Consistent marginals for a spin-½ chain with XYY and ZX terms

Each site n ∈ ℤ has a spin ½, with Pauli matrices Xₙ, Yₙ, Zₙ, and

H = Σₙ [XₙYₙ₊₁Yₙ₊₂ + ZₙXₙ₊₁].

Bound the ground-state energy per site, e, by requiring a cluster's density matrix to look translation invariant.

Gaps and percentages come from the printed, rounded numbers, unless stated otherwise.

On sites 1…5, sharing each term equally among its copies gives

K = (1/3) (X₁Y₂Y₃ + X₂Y₃Y₄ + X₃Y₄Y₅) + (1/4) (Z₁X₂ + Z₂X₃ + Z₃X₄ + Z₄X₅),

whose translates add up to H. The lowest of the 32 levels of K is −1.25553. So e ≥ −1.2556 (bounds are verified and rounded outwards). Averaged over translations, the true state has the same reduced density matrix (marginal) on sites 1…4 and on 2…5, and minimizing ⟨K⟩ under that condition raises the bound to −1.1745. To see what matters, each row below requires one more operator to have the same mean on all its copies in the cluster. Each was picked for its gain and simplicity, from up to 13 tried at that step.

operator | copies' means in the previous optimal density matrix | e ≥ | part of the full gain so far | lost if only this row is dropped (from unrounded values)
ZₙXₙ₊₁ | −0.82, −0.55, −0.60, −0.75 | −1.2307 | 31% | 49%
XₙZₙ₊₁Zₙ₊₂Zₙ₊₃ | 0.35, 0.05 | −1.21411 | 51% | 4%
XₙYₙ₊₁Yₙ₊₂ | −0.47, −0.59, −0.63 | −1.2076 | 59% | 5%
YₙZₙ₊₁Yₙ₊₂ | −0.31, −0.31, −0.42 | −1.1870 | 85% | 11%
XₙXₙ₊₁Zₙ₊₂ | 0.508, 0.482, 0.452 | −1.1826 | 90% | 10%
ZₙYₙ₊₁Yₙ₊₂Xₙ₊₃ | −0.21, −0.31 | −1.1774 | 96% | 6%

The multipliers of these conditions add terms that cancel between translates. Rounded, they give the certificate

K′ = 0.5 X₁Y₂Y₃ + 0.29 X₂Y₃Y₄ + 0.21 X₃Y₄Y₅ − 0.07 Z₁X₂ + 0.16 Z₂X₃ + 0.88 Z₃X₄ + 0.03 Z₄X₅ − 0.06 X₁Z₂Z₃Z₄ + 0.06 X₂Z₃Z₄Z₅ + 0.13 Y₁Z₂Y₃ + 0.02 Y₂Z₃Y₄ − 0.15 Y₃Z₄Y₅ + 0.01 X₁X₂Z₃ + 0.28 X₂X₃Z₄ − 0.29 X₃X₄Z₅ + 0.09 Z₁Y₂Y₃X₄ − 0.09 Z₂Y₃Y₄X₅.

The lowest of the 32 levels of K′ is −1.18164. So e ≥ −1.1817. The last row's −1.1774 uses the multipliers before rounding, and the full −1.1745 uses all the conditions, in separate certificates.

Matrix-product states of bond dimension χ give e ≤ −1.002 (χ = 2), −1.058 (χ = 4), −1.071 (χ = 8), −1.074 (χ = 16) and −1.075 (χ = 32). The best product state found has −0.538, so the correlation energy is about 0.537. The table's three lower bounds impose no condition, equal means for the terms of H, and equal marginals. The gap from the third to −1.075 is given relative to the correlation energy.

cluster | states | no condition | terms of H | marginals | gap | time
1, 2, 3 | 8 | −1.708 | −1.708 | −1.708 | 118% | 0.02 s
1…4 | 16 | −1.393 | −4/3 | −4/3 | 48% | 0.02 s
1…5 | 32 | −1.2556 | −1.229 | −1.1745 | 19% | 0.04 s
1…6 | 64 | −1.229 | −1.185 | −1.143 | 13% | 0.2 s
1…7 | 128 | −1.2306 | −1.149 | −1.128 | 9.9% | 3 s

Hence −1.128 ≤ e ≤ −1.075. The lower bound comes from the marginals on sites 1…7, by a separate certificate that is not printed. On sites 1…7, operators outside H close 28% of the gap left at −1.149.

uncertified mean | optimum on 5 spins | on 7 | trial state
XₙYₙ₊₁Yₙ₊₂ | −0.533 | −0.508 | −0.472
ZₙXₙ₊₁ | −0.641 | −0.619 | −0.604
XₙZₙ₊₁Zₙ₊₂Zₙ₊₃ | 0.238 | 0.206 | 0.172
YₙZₙ₊₁Yₙ₊₂ | −0.330 | −0.300 | −0.283
XₙXₙ₊₁Zₙ₊₂ | 0.463 | 0.456 | 0.404
ZₙYₙ₊₁Yₙ₊₂Xₙ₊₃ | −0.247 | −0.175 | −0.145

The optimum has entropy 1.99 bits on sites 1…5 but 2.20 on 1…4, a drop that no translation-invariant state can have. On 1…7 the drop is 0.30 bits.

With coefficient g on O = ZₙXₙ₊₁, equal marginals within sites 1…6 and freshly optimized trial states with χ ≤ 16 give:

g | e ≥ | e ≤ | product state | gap | ⟨O⟩ at the optimum | in the trial state
0.25 | −0.688 | −0.632 | −0.394 | 24% | −0.585 | −0.565
0.5 | −0.837 | −0.776 | −0.422 | 17% | −0.605 | −0.585
1 | −1.143 | −1.074 | −0.538 | 13% | −0.618 | −0.603
1.5 | −1.454 | −1.378 | −0.750 | 12% | −0.624 | −0.611
2 | −1.767 | −1.685 | −1.000 | 12% | −0.628 | −0.616